Forces and potentials from energy bounds for ¹Σ⁺ and ³Σ⁺ in CHeH⁷⁺ (line, R = 0.8 bohr)

Two electrons move in the continuum around fixed nuclei: He, C and H lie on a line in that order, with spacing R, where R = 0.8. In atomic units Ĥ = h₁ + h₂ + 1/r₁₂, with h = −∇²/2 − 2/r_He − 6/r_C − 1/r_H. Energies omit the nuclear repulsion, 6/0.8 + 12/0.8 + 2/1.6 = 23.75. The point group is C∞v, of whose rotations about the z axis only multiples of 45° are used to sort the states. In each of the sectors ¹Σ⁺ (totally symmetric) and ³Σ⁺, the levels are E₀ ≤ E₁ ≤ …, with each multiplet counted once. What does an enclosure of E₀ prove about the exact state?

Bounds are rounded outwards (lower ones and ρ down, upper ones up), and the factor 2λ + 2c − s is rounded up. Relative widths come from the printed numbers.

Certified lower bounds on the levels of h include −21.761 (1σ), −9.411 (2σ), −7.638 (3σ) and −5.029 (4σ). Their sums bound the levels of Ĥ, as the repulsion is positive. Bazley's projection, 1/r₁₂ ≥ (Q r₁₂ Q)⁻¹ with Q spanned by the pairs of 28 orbitals, restores part of it:

sector | some low configurations without repulsion | Bazley's E₀ ≥ | Bazley's E₁ ≥
¹Σ⁺ | (1σ)² −43.522, 1σ 2σ −31.172, 1σ 3σ −29.399 | −40.216 | −29.649
³Σ⁺ | 1σ 2σ −31.172, 1σ 3σ −29.399, 1σ 4σ −26.790 | −29.827 | −28.152

A normalized ψ of K correlated Gaussians has λ = ⟨Ĥ⟩ and r = (Ĥ − λ)ψ. Even with half its kinetic energy, h is certified to stay above −42. So with T the electrons' kinetic energy and any s > 0, Ĥ + c ≥ (T + s)/2 for c = 84 + s/2. Given ρ ≤ E₁ and μ ≥ ⟨r|(Ĥ + c)⁻¹|r⟩, the weighted Temple inequality bounds λ − E₀ by ε = μ(ρ + c)/(ρ − λ). Where Bazley's bound on E₀ is closer, ε is the distance to that. The part χ of ψ orthogonal to the exact state lies above ρ and has ⟨χ|Ĥ − E₀|χ⟩ ≤ ε, so ‖χ‖² ≤ b = ε/(ρ − λ) and ⟨χ|T|χ⟩ ≤ τ = 2ε + (2λ + 2c − s)b. By hydrogen's inequality ⟨χ|1/r|χ⟩ ≤ ‖χ‖‖∇χ‖, its 1/r₁₂ is at most √(bτ), and its Σ1/r over both electrons twice that. For an operator A ≥ 0, √⟨A⟩ obeys the triangle inequality, so the exact mean lies between the two values (√⟨ψ|A|ψ⟩ ± √⟨χ|A|χ⟩)², once the larger is divided by 1 − b. Each step is rounded outwards, with μ covering the rounding of λ, and each ± has one more unit in its last digit for the rounding of the root before it.

¹Σ⁺ has ρ = −29.649, s = 20 and c = 94. Some smaller bases give:

K | λ | μ | ε | b | τ | √(T in ψ) ± √τ | exact T
16 | −39.9252 | 0.0137 | 0.0858 | 0.00835 | 0.908 | 5.688 ± 0.954 | [22, 45]
32 | −39.93073 | 0.00153 | 0.00958 | 0.000932 | 0.102 | 5.687 ± 0.321 | [28.7, 36.2]
64 | −39.931241 | 0.000122 | 0.000764 | 7.44×10⁻⁵ | 0.00809 | 5.6871 ± 0.0901 | [31.3, 33.4]

At K = 128 (16 s), λ = −39.9312815 and μ = 7.67×10⁻⁶. Rounding up, ε = 0.0000481, b = 0.0000481/10.2822815 = 4.68×10⁻⁶, τ = 2·0.0000481 + 88.14·4.68×10⁻⁶ = 0.000509 and √(bτ) = 4.89×10⁻⁵.

A | mean in ψ | its root ± √(bound in χ) | exact mean | relative width
T | 32.34272 | 5.6871 ± 0.0227 | [32.08, 32.61] | 1.6%
1/r₁₂ | 3.431697 | 1.85248 ± 0.00701 | [3.405, 3.458] | 1.5%
Σ1/r_He | 2.539677 | 1.59364 ± 0.00990 | [2.508, 2.572] | 2.5%
Σ1/r_C | 11.357086 | 3.37003 ± 0.00990 | [11.29, 11.43] | 1.2%
Σ1/r_H | 2.483831 | 1.57602 ± 0.00990 | [2.452, 2.516] | 2.6%

³Σ⁺ has ρ = −28.152, s = 20 and c = 94. Some smaller bases give:

K | λ | μ | ε | b | τ | √(T in ψ) ± √τ | exact T
32 | −29.808 | 0.00988 | 0.019 | 0.0115 | 1.29 | 4.84 ± 1.15 | [13, 37]
64 | −29.8123 | 0.000977 | 0.0147 | 0.00886 | 0.990 | 4.838 ± 0.996 | [14, 35]
128 | −29.81270 | 9.56×10⁻⁵ | 0.00380 | 0.00229 | 0.256 | 4.838 ± 0.507 | [18.7, 28.7]

At K = 256 (52 s), λ = −29.812738 and μ = 1.48×10⁻⁵. Rounding up, ε = 0.000587, b = 0.000587/1.660738 = 0.000354, τ = 2·0.000587 + 108.38·0.000354 = 0.0396 and √(bτ) = 0.00375.

A | mean in ψ | its root ± √(bound in χ) | exact mean | relative width
T | 23.4049 | 4.838 ± 0.200 | [21.5, 25.4] | 17%
1/r₁₂ | 1.31876 | 1.1484 ± 0.0614 | [1.18, 1.47] | 22%
Σ1/r_He | 3.76702 | 1.9409 ± 0.0868 | [3.43, 4.12] | 18%
Σ1/r_C | 7.49123 | 2.7370 ± 0.0868 | [7.02, 7.98] | 13%
Σ1/r_H | 2.05501 | 1.4335 ± 0.0868 | [1.81, 2.32] | 25%

The total energy E is E₀ ∈ [λ − ε, λ] plus the centres' own 23.75. The virial theorem gives the force on a uniform stretch, −R dE/dR = E + ⟨T⟩:

state | E | E + ⟨T⟩ | dE/dR | the frame tends to
¹Σ⁺ | [−16.1814, −16.1812] | [15.8986, 16.4288] | [−20.54, −19.87] | expand
³Σ⁺ | [−6.0634, −6.0627] | [15.4366, 19.3373] | [−24.2, −19.2] | expand

The exact means are ordered as follows.
T: ³Σ⁺ < ¹Σ⁺
1/r₁₂: ³Σ⁺ < ¹Σ⁺
Σ1/r_He: ¹Σ⁺ < ³Σ⁺
Σ1/r_C: ³Σ⁺ < ¹Σ⁺
Σ1/r_H: ³Σ⁺ < ¹Σ⁺